N-representability conditions along a potential curve: starting from H₇⁻ on a square lattice with spacing 0.80 Å

We compare three geometries.
A. H₇⁻, on the sites (0,0), (0,1), (1,0), (1,1), (1,2), (1,3), (2,2) of a square lattice with spacing 0.80 Å.
B. H₇⁻, on the sites (0,0), (0,1), (1,0), (1,1), (1,2), (1,3), (2,2) of a square lattice with spacing 1.50 Å.
C. H₇⁻, on the sites (0,0), (0,1), (1,0), (1,1), (1,2), (1,3), (2,2) of a square lattice with spacing 2.30 Å.

We keep all 8 electrons, in 7 atom-centred combinations of RHF/cc-pVDZ orbitals. They are 1 = s(H1), 2 = s(H2), 3 = s(H3), 4 = s(H4), 5 = s(H5), 6 = s(H6), 7 = s(H7).

H = Σ h_pq E_pq + ½ Σ (pq|rs)(E_pq E_rs − δ_qr E_ps), where E_pq = a_p†a_q + b_p†b_q, and a and b annihilate up and down electrons. Our bounds are for this finite model, defined by these rounded integrals, with h_pq = h_qp, (pq|rs) = (qp|rs) = (rs|pq) and all others zero. Repulsion integrals under 12 were replaced by their mean field. All energies are in millihartree. H leaves out the nuclear repulsion, which changes with the geometry, so only the gaps can be compared between geometries. Each integral is given at A/B/C.
h11 = −2379/−1778/−1375, h22 = −2705/−1941/−1490, h33 = −2420/−1825/−1408, h44 = −3029/−2134/−1629, h55 = −2953/−2060/−1557, h66 = −2205/−1615/−1258, h77 = −2485/−1749/−1351, h12 = −388/−124/−44, h13 = −356/−116/−28, h14 = −90/5/−2, h15 = 41/11/3, h16 = 75/−8/−4, h17 = −20/3/4, h23 = −82/−9/2, h24 = −429/−114/−30, h25 = −116/−42/−10, h26 = −25/0/1, h27 = 98/12/11, h34 = −430/−128/−41, h35 = 102/29/5, h36 = −31/−7/1, h37 = 63/−6/−4, h45 = −427/−123/−46, h46 = 89/20/12, h47 = −143/−36/−16, h56 = −357/−105/−32, h57 = −352/−109/−41, h67 = −100/−25/−1
(11|11) = 786/680/613, (11|22) = 462/315/225, (11|33) = 456/326/237, (11|44) = 383/236/163, (11|55) = 271/156/103, (11|66) = 193/112/74, (11|77) = 213/125/83, (22|22) = 775/634/591, (22|33) = 357/234/163, (22|44) = 493/322/234, (22|55) = 428/249/162, (22|66) = 267/159/104, (22|77) = 275/162/106, (33|33) = 753/647/604, (33|44) = 491/320/223, (33|55) = 297/174/114, (33|66) = 196/117/77, (33|77) = 274/158/104, (44|44) = 932/708/619, (44|55) = 548/339/228, (44|66) = 294/180/118, (44|77) = 406/251/165, (55|55) = 1006/739/625, (55|66) = 472/328/235, (55|77) = 488/324/230, (66|66) = 649/593/568, (66|77) = 358/235/163, (77|77) = 726/628/578
(12|12) = 12/0/0, (13|13) = 13/0/0, (24|24) = 16/0/0, (34|34) = 13/0/0, (56|56) = 12/0/0, (57|57) = 16/0/0
(11|13) = 0/−13/−18, (11|14) = 41/0/0, (11|16) = −34/0/0, (11|23) = 32/0/0, (11|24) = 22/0/0, (11|25) = −12/0/0, (11|37) = −15/0/0, (22|14) = 29/0/0, (22|16) = −17/0/0, (22|23) = 44/17/0, (22|24) = 29/0/−14, (22|27) = 30/16/0, (33|13) = 0/0/−18, (33|14) = 21/0/0, (33|16) = −13/0/0, (33|23) = 50/18/0, (33|24) = 15/0/0, (33|35) = 23/0/0, (33|37) = −29/0/0, (44|14) = 37/0/0, (44|16) = −12/0/0, (44|23) = 39/0/0, (44|24) = 16/0/−16, (44|25) = −12/0/0, (44|37) = −18/0/0, (44|46) = 34/19/0, (44|47) = 0/−13/0, (44|56) = −13/−13/0, (44|57) = 18/0/0, (44|67) = −14/0/0, (55|15) = 16/0/0, (55|16) = −16/0/0, (55|23) = 12/0/0, (55|25) = −29/0/0, (55|34) = −12/0/0, (55|35) = 17/0/0, (55|37) = −16/0/0, (55|46) = 17/0/0, (55|56) = 0/−16/−18, (55|57) = 26/0/−13, (66|16) = −18/0/0, (66|46) = 38/14/0, (66|56) = 12/0/−13, (66|57) = 13/0/0, (66|67) = 12/0/0, (77|25) = −13/0/0, (77|27) = 35/17/0, (77|37) = −26/0/0, (77|57) = 42/0/0

We want one set of conditions that bounds the energy E of the lowest singlet well at all three geometries. Which are needed where? The variational 2-RDM (two-electron reduced density matrix) lower bound, or bootstrap, is a semidefinite program. Its unknowns are the one- and two-body moments (expectation values), and it minimizes ⟨H⟩ under conditions that the true state meets. The moments that it finds, the minimizer, need not be those of any state. They can be taken real, and averaged over spin rotations. We start with the sum rules ⟨N⟩ = 8, ⟨E_pq N⟩ = 8⟨E_pq⟩ and ⟨S²⟩ = 0, and with ⟨O†O⟩ ≥ 0 for every O that removes two electrons (the P condition), adds two (Q) or moves one (G). At each step we try further conditions, going on to larger ones, up to a limit, if none gains much. We shortlist them by their results, and from that list keep the cheapest that lowers the largest gap at least two thirds as much as the best.

For orbital 1, say, α1 = a1†a1, β1 = b1†b1, α1′ = 1 − α1, n1 = E11, m1 = 2 − n1, q1 = n1 − 1, S1 is its spin, and s1 projects on single occupation. Numbers are computed in floating point unless they are called proved. Proved bounds are rounded outwards. Unproved energies and gains can be off by 1 in their last digit, as we round them so that they add up. Working uses the printed numbers, an expectation value given without working uses the unrounded moments, and a 0 may be a small number rounded.

The upper bounds come from trial states. Their main configurations are given as the number of electrons in each orbital, with their weights rounded down.
At A, the lowest singlet eigenvector is at −13105.215, with 1111121 4.3%, 1112111 3.0%, 1211111 2.7%, 1111211 2.5%, 1121111 2.3%, 1211021 2.2%.
At B, the lowest singlet eigenvector is at −8827.620, with 1111121 9.7%, 1112111 8.0%, 1211111 7.1%, 1111211 5.5%, 1111112 5.3%, 1121111 4.5%.
At C, the lowest singlet eigenvector is at −6843.326, with 1111121 18.8%, 1111112 15.2%, 1111211 15.1%, 1112111 14.6%, 1211111 10.1%, 1121111 3.9%.

Step 1. P, Q and G leave gaps of 15.542, 41.843 and 57.327.

We look at A. We show a few of the moments, rounded, in units of 10⁻³. We mostly pick ones that differ a lot from the trial state's, or that a test below depends on.
moment | meaning | trial state | minimizer
s2 | s(H2) singly occupied | 534 | 560
s3 | s(H3) singly occupied | 548 | 568
s4 | s(H4) singly occupied | 544 | 575
s5 | s(H5) singly occupied | 546 | 576
S2·S3 | spin correlation of s(H2) and s(H3) | −5 | −11
E21 | an electron from s(H1) to s(H2) | 435 | 438
E43 | an electron from s(H3) to s(H4) | 353 | 355
Against the trial state, the minimizer changes the terms of H that move no electrons by −28.08. Among the others, it saves most on moving an electron from s(H1) to s(H2) (−2.58), then an electron from s(H3) to s(H4) (−1.81).

We look at B.
moment | meaning | trial state | minimizer
s5 | s(H5) singly occupied | 623 | 702
q6q7 | excess electrons in s(H6) times excess electrons in s(H7) | 26 | −5
S1·S2 | spin correlation of s(H1) and s(H2) | −76 | −133
S2·S7 | spin correlation of s(H2) and s(H7) | −291 | −224
E21 | an electron from s(H1) to s(H2) | 307 | 364
Against the trial state, the minimizer changes the terms of H that move no electrons by −71.86. Among the others, it saves most on moving an electron from s(H1) to s(H2) (−14.05), then an electron from s(H3) to s(H4) (−12.06).

To find the numbered tests, we scan thousands of simple inequalities at the minimizer, and pick a few that it breaks, favouring short ones with a large estimated gain.

(1) X = q5 + q6 + q7, the electrons in s(H5), s(H6) and s(H7) less 3, takes integer values, so X² ≥ X.
⟨X⟩ = ⟨q5 + q6 + q7⟩ = −46 + 323 + 142 = 419
⟨X²⟩ = ⟨3 − s5 − s6 − s7 + 2 q5q6 + 2 q5q7 + 2 q6q7⟩ = 3000 − 702 − 638 − 789 + 2(−151) + 2(−79) + 2(−5) = 401
⟨½X(X − 1)⟩ = ½(401) − ½(419) = −9, which is impossible. The trial state gives 43. Mixing in 9/52 ≈ 17% of the trial state would repair it, so alone it can close at most that much of the gap.

We look at C.
moment | meaning | trial state | minimizer
q3 | excess electrons in s(H3) | 49 | 138
S1·S3 | spin correlation of s(H1) and s(H3) | −559 | −368
S1·S7 | spin correlation of s(H1) and s(H7) | 91 | −19
E21 | an electron from s(H1) to s(H2) | 212 | 303
E31n3 | an electron from s(H1) to s(H3), times electrons in s(H3) | 220 | 310
Against the trial state, the minimizer changes the terms of H that move no electrons by −52.98. Among the others, it saves most on moving an electron from s(H1) to s(H2) (−7.96), then an electron from s(H1) to s(H3) (−5.25), then an electron from s(H3) to s(H4) (−5.09).

Erdahl's T1 condition is ⟨O†O + OO†⟩ ≥ 0 for any sum O of products of three annihilators. The three-body terms cancel.
(2) This tests the amplitude for moving an electron from s(H1) to s(H3) with the T1 operators u = a1b1a3 and v = a1a3b3, writing (u,v) for ⟨u†v + vu†⟩.
(u,u) = ⟨α1β1α3 + α1′β1′α3′⟩ = ⟨½ − ½ s1 + ½ q1q3⟩ = 500 − ½(832) + ½(−61) = 53.5
(v,v) = ⟨α1α3β3 + α1′α3′β3′⟩ = ⟨½ − ½ s3 + ½ q1q3⟩ = 500 − ½(843) + ½(−61) = 48
(u,v) = ⟨b3†b1 − b3†b1α1 − b3†b1α3⟩ = ⟨−½ E31n3 + ½ E31m1⟩ = −½(310) + ½(97) = −106.5
For O = u + v, (O,O) = 53.5 + 48 + 2(−106.5) = −111.5, which is impossible. The trial state gives 17.3.

(3) X = q1 + q2 + q3, the electrons in s(H1), s(H2) and s(H3) less 3, takes integer values, so X² ≥ X.
⟨X⟩ = ⟨q1 + q2 + q3⟩ = 142 + 143 + 138 = 423
⟨X²⟩ = ⟨3 − s1 − s2 − s3 + 2 q1q2 + 2 q1q3 + 2 q2q3⟩ = 3000 − 832 − 838 − 843 + 2(−51) + 2(−61) + 2(25) = 313
⟨½X(X − 1)⟩ = ½(313) − ½(423) = −55, which is impossible. The trial state gives 15.6.

T2 is like T1, but for products of a creator followed by two annihilators. T2′ extends T2 by letting each of its two squares add its own single annihilators, on any of the same orbitals, to O. Braces limit O to some orbitals. Three sets in braces give the orbitals for each of O's three factors. Doublet or quartet limits O to that spin. We can ask that a few orbitals have a positive reduced density matrix, with only the electron numbers and spins that the other orbitals can complete. Its higher moments are new unknowns, shared with any other condition on those orbitals.
A condition's cost is its number of Lagrange multipliers: one for an equation or inequality, and r(r + 1)/2 for each spin block with r rows, which makes 3724 for P, Q and G. Its gain is the rise in the bound when we add it and solve again.
To search for good orbitals for a type of condition, we estimate the gains of many choices at one geometry, solve with up to three of the most promising, and list the best at that geometry. Other candidates may just take the orbitals of a numbered test. In all we solve with 31 conditions, and list 15.
condition | cost | gain at A | gain at B | gain at C | largest gap
(1) alone | 1 | 0.000 | 0.180 | 9.056 | 48.271
density matrix of {1,3} | 15 | 0.000 | 0.025 | 6.107 | 51.220
(2) for every choice of orbitals | 21 | 0.000 | 0.022 | 14.861 | 42.466
(3) for every choice of orbitals | 35 | 0.000 | 0.180 | 10.703 | 46.624
T2′ on {1,2} | 81 | 0.000 | 0.000 | 0.000 | 57.327
T2′ on {1,3} | 81 | 0.000 | 0.000 | 1.176 | 56.151
density matrix of {1,2,3} | 105 | 0.000 | 0.864 | 12.254 | 45.073
quartet T2 on {2,3,5,6,7}†{5,7}{6,7} | 120 | 0.000 | 0.141 | 0.259 | 57.068
T1 on {1,3}{1,4}{2,3,4} | 130 | 0.020 | 1.513 | 8.172 | 49.155
T1 on {2,5,6,7} | 220 | 0.000 | 1.159 | 9.959 | 47.368
T1 on {1,2,3,4} | 220 | 0.172 | 3.434 | 15.575 | 41.752
T2′ on {1,2,3} | 606 | 0.000 | 0.000 | 3.421 | 53.906
T1 on {2,3,4,5,6} | 875 | 0.974 | 2.895 | 9.298 | 48.029
density matrix of {4,5,6,7} | 902 | 2.450 | 8.220 | 23.009 | 34.318
quartet T2 on {5,6,7}†{2,4,5,6,7}{3,4,5,6,7} | 1035 | 1.101 | 2.277 | 2.624 | 54.703
We keep T1 on {1,2,3,4}, and the gaps become 15.370, 38.409 and 41.752.

Step 2. The largest gap is at C.
moment | meaning | trial state | minimizer
q1q2 | excess electrons in s(H1) times excess electrons in s(H2) | −19 | −69
S1·S3 | spin correlation of s(H1) and s(H3) | −559 | −373
S1·S7 | spin correlation of s(H1) and s(H7) | 91 | −9
E43 | an electron from s(H3) to s(H4) | 186 | 279
E65m5 | an electron from s(H5) to s(H6), times holes in s(H5) | 231 | 172

(4) This tests the amplitude for moving an electron from s(H5) to s(H6) with the T1 operators u = a5b5a6 and v = a5a6b6.
(u,u) = ⟨α5β5α6 + α5′β5′α6′⟩ = ⟨½ − ½ s5 + ½ q5q6⟩ = 500 − ½(795) + ½(−61) = 72
(v,v) = ⟨α5α6β6 + α5′α6′β6′⟩ = ⟨½ − ½ s6 + ½ q5q6⟩ = 500 − ½(793) + ½(−61) = 73
(u,v) = ⟨b6†b5 − b6†b5α5 − b6†b5α6⟩ = ⟨−½ E65n6 + ½ E65m5⟩ = −½(392) + ½(172) = −110
For O = u + v, (O,O) = 72 + 73 + 2(−110) = −75, which is impossible. The trial state gives 16.8.

(5) X = q1 + q2, the electrons in s(H1) and s(H2) less 2, takes integer values, so X² ≥ X.
⟨X⟩ = ⟨q1 + q2⟩ = 125 + 161 = 286
⟨X²⟩ = ⟨2 − s1 − s2 + 2 q1q2⟩ = 2000 − 828 − 802 + 2(−69) = 232
⟨½X(X − 1)⟩ = ½(232) − ½(286) = −27, which is impossible. The trial state gives 31.

We solve with 15 conditions, and list 7.
condition | cost | gain at A | gain at B | gain at C | largest gap
(5) for every choice of orbitals | 21 | 0.000 | 0.000 | 1.435 | 40.317
(4) for every choice of orbitals | 21 | 0.000 | 0.000 | 4.675 | 38.409
quartet T2 on {5,7}†{4,6,7}{5,6,7} | 78 | 0.000 | 0.004 | 0.419 | 41.333
T2′ on {5,6} | 81 | 0.000 | 0.000 | 0.395 | 41.357
T1 on {2,4,5,7} | 220 | 0.000 | 0.315 | 3.217 | 38.535
T1 on {4,5,6,7} | 220 | 0.000 | 1.362 | 9.982 | 37.047
T1 on {3}{1,2,4,6}{1,2,3,4,5,6} | 461 | 0.580 | 0.657 | 0.625 | 41.127
We keep (4) for every choice of orbitals, and the gaps become 15.370, 38.409 and 37.077.

Step 3. The largest gap is at B.
moment | meaning | trial state | minimizer
S1·S2 | spin correlation of s(H1) and s(H2) | −76 | −136
S3·S4 | spin correlation of s(H3) and s(H4) | −56 | −104
S6·S7 | spin correlation of s(H6) and s(H7) | 30 | −4
E21 | an electron from s(H1) to s(H2) | 307 | 368
E43 | an electron from s(H3) to s(H4) | 267 | 328

We solve with 35 conditions, and list 12. From a long list like this one we also drop some at random, but never the best of all at that geometry.
condition | cost | gain at A | gain at B | gain at C | largest gap
T1 on {1,2,3} | 37 | 0.000 | 0.000 | 0.000 | 38.409
T2′ on {1,2} | 81 | 0.000 | 0.000 | 0.000 | 38.409
T1 on {2,4,6,7} | 220 | 0.049 | 0.015 | 0.574 | 38.394
T1 on {5,7}{4,5,6}{2,4,6,7} | 480 | 0.029 | 3.068 | 6.844 | 35.341
T2 on {4,5,6,7}†{5,7}{6,7} | 484 | 0.000 | 0.168 | 0.169 | 38.241
T2′ on {2,3,7} | 606 | 0.000 | 0.025 | 0.396 | 38.384
quartet T2 on {4,5,6,7}†{3,5,6,7}{4,5,6,7} | 820 | 0.771 | 2.514 | 1.740 | 35.895
T1 on {3,4,5,6,7} | 875 | 0.876 | 4.818 | 6.690 | 33.591
density matrix of {1,2,3,4} | 902 | 1.987 | 8.135 | 14.303 | 30.274
density matrices of {1,2,3,4} and {4,5,6,7} | 1804 | 4.084 | 15.968 | 25.455 | 22.441
T1 on {2,3,4,5,6,7} | 2695 | 4.023 | 10.076 | 10.701 | 28.333
all of T1 | 6958 | 10.406 | 22.158 | 16.241 | 20.836
We keep the density matrices of {1,2,3,4} and {4,5,6,7}, and the gaps become 11.286, 22.441 and 11.622.

Step 4. The largest gap is at B.
moment | meaning | trial state | minimizer
S1·S2 | spin correlation of s(H1) and s(H2) | −76 | −109
S1·S3 | spin correlation of s(H1) and s(H3) | −381 | −334
S1·S7 | spin correlation of s(H1) and s(H7) | 4 | −24
E21 | an electron from s(H1) to s(H2) | 307 | 338
E43 | an electron from s(H3) to s(H4) | 267 | 318

We solve with 10 conditions, and list 5.
condition | cost | gain at A | gain at B | gain at C | largest gap
doublet T2 on {1,2,3,4,5,6,7}†{2,5,7}{2,5,7} | 2016 | 0.000 | 0.305 | 0.557 | 22.136
T2′ on {1,2,4,7} | 2928 | 0.017 | 0.221 | 1.055 | 22.220
quartet T2 on {2,4,5,6,7}†{1,3,4,5,6,7}{2,3,4,5,6,7} | 5565 | 4.568 | 5.786 | 2.184 | 16.655
all of T1 | 6958 | 7.327 | 11.227 | 4.729 | 11.214
T2 on {1,2,3,4,5,6,7}†{2,4,5,7}{2,4,5,7} | 7231 | 0.372 | 2.037 | 1.700 | 20.404
We keep all of T1, and the gaps become 3.959, 11.214 and 6.893.

In one more step we find no promising test that differs much from the earlier ones. We solve with 8 conditions, but the one that we would keep lowers the largest gap by only 3%. We stop without it.

The non-parallelity error, the largest gap less the smallest, has gone from 41.785 to 7.255. For comparison, P, Q and G would leave 4.964, 16.251 and 20.836 with all of T1 at a cost of 6958, or 0.191, 3.950 and 18.348 with all of T2′ at a cost of 74781.

For the conditions that we kept, the Lagrange multipliers write H as a constant plus terms with nonnegative expectation values (a sum-of-squares certificate, too long to print). Rounding them and the trial states, checking in exact arithmetic and rounding the result outwards proves −13109.175 ≤ E(A) ≤ −13105.215, −8838.835 ≤ E(B) ≤ −8827.620 and −6850.220 ≤ E(C) ≤ −6843.325.
Evaluating the certificate in the trial state shows where the remaining gap at B is, rounded so as to add up: 0.273 in P, 0.628 in Q, 2.292 in G, 2.805 in the density matrices of {1,2,3,4} and {4,5,6,7} and 5.216 in all of T1. The other conditions have under 0.001 each.